The Hartree–Fock weight in NHCHCHCHCHNH, from energy moments

C₄H₆N₂ is the planar all-trans zigzag NH–CH–CH–CH–CH–NH, numbered 1 to 6 in that order. Its chain bonds lie in the yz plane at ±30° to +y, with the even atoms towards +z, and all its angles are 120°, with the zigzag continued by the H on N1 and the H on N6. Its bonds, and their symmetric copies, are N1–C2 = 1.28, C2–C3 = 1.46, C3–C4 = 1.36, N–H = 1.01 and C–H = 1.09 Å. Ĥ is the Coulomb Hamiltonian of 6 π electrons (38 more are frozen) in 6 orbitals: π₁² π₂² π₃² of Hartree–Fock (RHF) in cc-pVDZ, and the 3 virtual π combinations closest to the STO-3G space. Its rounded integrals define a finite-basis problem, not the continuum one. Energies are in mEh, with totals counted from E(RHF) = −263.825 Eh. The Fock levels are π₁ −500 (19% each on C3 and C4), π₂ −455 (26% each on N1 and N6), π₃ −342 (28% each on C3 and C4), π₄ 148 (21% each on C3 and C4), π₅ 289 (29% each on C2 and C5) and π₆ 392 (27% each on C3 and C4). Percentages are uncertified weights of orbitals on atoms and, below, of vectors in excitations i → a of the RHF determinant (only the largest are listed).

ψ is the lowest of 92 ¹Ag states (in C₂h), with energy E₀. Bound w = |⟨Φ|ψ⟩|², for the RHF determinant Φ, from its Lanczos coefficients a_k (diagonal) and b_k, which encode its energy moments, and a sharp floor under the second level. Bounds are rounded outwards. Widths are taken from the printed bounds; other table entries, intermediate steps and diagnostics use unrounded values.

As exceptions, (V/D)², the share of the variance and the share of the slack come from the printed numbers.

The second ¹Ag level (24% π₃² → π₄²), rounded down, is β = 224. A verified Cholesky factorization of Ĥ − β plus a rank-one term proves that only ψ lies below it (this step needs the whole matrix, and is not timed below). So w is Φ's whole weight below 224. These are the heaviest excitations in ψ, each with the norm V and mean energy D of its part of ĤΦ, and the first-order weight (V/D)² (all uncertified):
excitation | coupling V | energy D | (V/D)² | weight in ψ
π₃² → π₄² | 72 | 546 | 0.017 | 0.021
π₂ π₃ → π₄ π₅ | 84 | 919 | 0.0084 | 0.018
π₁ π₃ → π₄ π₆ | 94 | 1068 | 0.0077 | 0.017
π₁ π₂ → π₄ π₅ | 85 | 1149 | 0.0055 | 0.0096
π₁ π₂ → π₅ π₆ | 73 | 1374 | 0.0028 | 0.0067

Their V² make up 53% of the variance, b₁² = 250.76². With a₁ = 0, Cantelli's inequality gives w ≥ 224²/(224² + 250.76²) ≈ 0.443. Next, a₂ = 758.29, so the Ritz values are 379.145 ∓ √(379.145² + 250.76²) = −75.42 and 833.71. As E₀ is below the first, averaging (Ĥ − 833.71)² in Φ gives w ≤ (250.76² + 833.71²)/909.13² ≈ 0.918 (Gauss). For the other side, the pivots of the Lanczos matrix minus β start from d₁ = −224, with d₂ = 758.29 − 224 + 250.76²/224 = 815.0. Closing the chain with a* = β + b₂²/d₂ = 224 + 350.04²/815.0 = 374.3 makes β an eigenvalue, with the levels −103.8, 224 and 1012.4 (Gauss–Radau) and the lowest eigenvector (1, −0.4139, 0.3030). No spectrum with these moments has less weight below β (Chebyshev–Markov–Stieltjes), so w ≥ 1/(1 + 0.4139² + 0.3030²) ≈ 0.791.

Repeating this for 7 steps (0.5 ms to find a_k and b_k), the lowest levels also enclose E₀ (Lehmann, Ritz). The last column uses the uncertified w = 0.8873:
k | a_k | b_k | d_k | a* | E₀ ≥ | E₀ ≤ | w ≥ | w ≤ | width/(1 − w)
1 | 0 | 251 | −224 | −57 | −280.8 | 0 | 0.443 | 1 | 4.9
2 | 758 | 350 | 815 | 374 | −103.8 | −75.4 | 0.791 | 0.918 | 1.1
3 | 1337 | 494 | 963 | 478 | −87.2 | −83.2 | 0.871 | 0.896 | 0.22
4 | 1409 | 740 | 931 | 812 | −85.36 | −84.37 | 0.8831 | 0.8906 | 0.067
5 | 1598 | 577 | 785 | 648 | −84.96 | −84.74 | 0.8863 | 0.8883 | 0.018
6 | 1444 | 684 | 796 | 812 | −84.876 | −84.821 | 0.88708 | 0.88769 | 0.0054
7 | 1505 | 673 | 693 | 877 | −84.860 | −84.845 | 0.88726 | 0.88746 | 0.0018

At k = 3, 65% of the slack is in the lower bound, whose spectrum puts 0.044 at 224. The true second level has 0.0034, and the heaviest excited levels have 0.019 at 456 (31% π₂ → π₄), 0.036 at 678 (16% π₂² → π₄²) and 0.011 at 759 (26% π₂ π₃ → π₄ π₅), uncertified. Lowering β to 70 or −23 would leave w ≥ 0.825 or 0.615. Knowing E₀ = −84.86 would give Eckart's w ≥ 224/308.86 ≈ 0.725, and Gordon's w ≤ 1/(1 + (84.86/250.76)²) ≈ 0.898, and then [0.871, 0.890] at k = 2, [0.8852, 0.8880] at k = 3 and [0.88677, 0.88748] at k = 4.

Varying C2–C3, with new orbitals each time:
C2–C3 | b₁ | a₂ | b₂ | β | w ≥ (Cantelli) | w at k = 2 | w later | heaviest excitation
1.30 Å | 248 | 779 | 391 | 176 | 0.334 | [0.735, 0.922] | [0.8758, 0.8783] at k = 6 | 4.0% π₃² → π₄²
1.46 Å | 251 | 758 | 350 | 224 | 0.443 | [0.791, 0.918] | [0.8863, 0.8883] at k = 5 | 2.1% π₃² → π₄²
1.60 Å | 253 | 745 | 331 | 260 | 0.513 | [0.814, 0.914] | [0.8867, 0.8910] at k = 4 | 1.6% π₁ π₃ → π₄ π₆
1.80 Å | 256 | 733 | 317 | 295 | 0.570 | [0.828, 0.910] | [0.8873, 0.8897] at k = 4 | 1.6% π₁ π₂ → π₄ π₅